O(3) quantum rotors on the hexagonal close-packed lattice

Each site of the infinite hexagonal close-packed lattice has a unit vector n with 3 components, whose squared angular momentum L² has levels l(l + 1). A site has 6 in-plane bonds and 6 interlayer bonds.
H = ½ Σ L_i² − 0.1 Σ_in-plane n_i·n_j − 0.2 Σ_interlayer n_i·n_j.
Bound the ground-state energy per site, e.

Bounds are rounded outwards (lower ones down, upper ones up). Gaps come from the printed bounds.

Write the coupling as −0.9n·γn, where the matrix γ has 1/18 on in-plane bonds and 1/9 on interlayer bonds. Then −1 ≤ γ ≤ 1, and dropping L² gives e ≥ −0.9. Next give each bond the share |γ_ij| of its ends' kinetic energy. Its ground state is rotation invariant, and there it is |γ_ij| times the pendulum L² − 1.8 cos θ, with cos θ = n_i·n_j, which is tridiagonal on the zonal harmonics C_l, since cos θ C_l = ((l + 1)C_(l+1) + l C_(l−1))/(2l + 1). Its off-diagonal entries are negative, so putting any positive numbers in place of the C_l bounds it by the least ratio of a row's value to its C_l. Successive ratios C_l/C_(l−1) = 0.258, 0.113, 0.0675, 1, 1, … give at least −0.4644. The shares add up to ½ per site, so e ≥ −0.233.

Completing a square gives L_i² ≥ div F_i − F_i² for any tangent field F_i. For a matrix B = b(γ), let F_i be the part of (Bn)_i tangent to the sphere, and s = n_i·(Bn)_i. Then L_i² ≥ 2(B_ii − s) + s² − (Bn)_i², and s² − 2s ≥ −1. What is left of H is a quadratic form in unit vectors, which its extreme eigenvalue bounds, so
e ≥ tr b − 1/2 − ½ max(b² + 1.8γ),
with the trace taken per site and the maximum over −1 ≤ γ ≤ 1. Closed walks, with steps u = 1/18 and v = 1/9, give tr γ² = 6u² + 6v² = 5/54, tr γ³ = 12u³ + 36uv² = 13/486, tr γ⁴ = 90u⁴ + 360u²v² + 90v⁴ = 55/1944, tr γ⁵ = 360u⁵ + 2520u³v² + 1440uv⁴ = 155/8748 and tr γ⁶ = 2040u⁶ + 18900u⁴v² + 19440u²v⁴ + 1860v⁶ ≈ 0.0149, while tr γ = 0.
b = 1.339 − 0.672γ has tr b = 1.339 and b² + 1.8γ = 1.792921 + 0.000384γ + 0.451584γ² ≤ 2.2449, so e ≥ −0.284.
b = 1.36 − 0.711γ − 0.412γ² has tr b ≈ 1.32185 and b² + 1.8γ = 1.8496 − 0.13392γ − 0.615119γ² + 0.585864γ³ + 0.169744γ⁴ ≤ 1.8563, so e ≥ −0.107.
b = 1.354 − 0.674γ − 0.309γ² − 0.187γ³ has tr b ≈ 1.32039 and b² + 1.8γ = 1.833316 − 0.025192γ − 0.382496γ² − 0.089864γ³ + 0.347557γ⁴ + 0.115566γ⁵ + 0.034969γ⁶ ≤ 1.8339, so e ≥ −0.097.
The spherical model's b = √(1.8 − 1.8γ) has tr b ≥ 1.3202 by Gauss quadrature, so e ≥ −0.080, which is the spin-wave energy less 1/2.

From above, independent rotors with |ψ|² = exp(κ cos θ) have ⟨cos θ⟩ = m(κ) = coth κ − 1/κ and energy ¼κm − 0.9m². At κ = 1.2, m = 0.3662 and e ≤ −0.010. Let h = 1.8γn. The Jastrow state |ψ|² = exp(½β Σ n·h) has, by parts, the energy (¼β − ½)⟨n·h⟩. Take β = 0.86. Given the neighbours, n·h has the mean |h|m(β|h|). As m(x)/x falls, |h| ≤ 1.8, and ⟨h²⟩ ≥ 0.3 by Griffiths' inequality, ⟨n·h⟩ ≥ (1/6)m(1.548) ≥ 0.07479, and e ≤ −0.021. Let |ψ|² be the distribution of the directions of Gaussian vectors, each component with covariance R = (1.8 + 0.15 − 1.8γ)^(−1/2). Their correlation ρ ≥ 0.0509 and 0.0758 across bonds gives ⟨n_i·n_j⟩ = (8/(3π))ρ ₂F₁(½, ½; 5/2; ρ²) ≥ 0.0432 and 0.0643. The kinetic energy is ⅛ of the Fisher information under rotations, which forgetting the lengths can't raise. So it is at most ¾(R_ii (R⁻¹)_ii − 1) ≤ 0.0295, and e ≤ 0.0295 − 0.3 × 0.0432 − 0.6 × 0.0643 ≤ −0.022.

The table collects the lower bounds, by the degree of b. Gaps to −0.022 are relative to the best trial state's |e|, 0.022.
method | e ≥ | gap | seconds
single bonds | −0.233 | 959% | –
degree 1 | −0.284 | 1191% | 0.006
degree 2 | −0.107 | 386% | 0.008
degree 3 | −0.097 | 341% | 0.01
degree 5 | −0.084 | 282% | 0.02
degree 8 | −0.081 | 268% | 0.07
square root | −0.080 | 264% | 0.2
So −0.080 ≤ e ≤ −0.022. Second-order perturbation theory gives −(3 × 0.01 + 3 × 0.04)/6 ≈ −0.025, which isn't excluded. Spin waves give −0.9 + 1.320 ≈ 0.42, above a trial state.

With N components, the coupling scaled as N(N − 1), and the better lower bound's gap relative to the size of the upper bound:
N | factor | e ≥ (bonds) | e ≥ (square root) | e ≤ | state | gap
2 | 1/3 | −0.0793 | −0.0439 | −0.0072 | Jastrow | 510%
5 | 10/3 | −0.756 | −0.180 | −0.085 | Gaussian | 112%
9 | 12 | −2.681 | −0.506 | −0.342 | Gaussian | 48%
16 | 40 | −8.844 | −1.500 | −1.209 | Gaussian | 24%
32 | 496/3 | −36.30 | −5.80 | −5.20 | Gaussian | 12%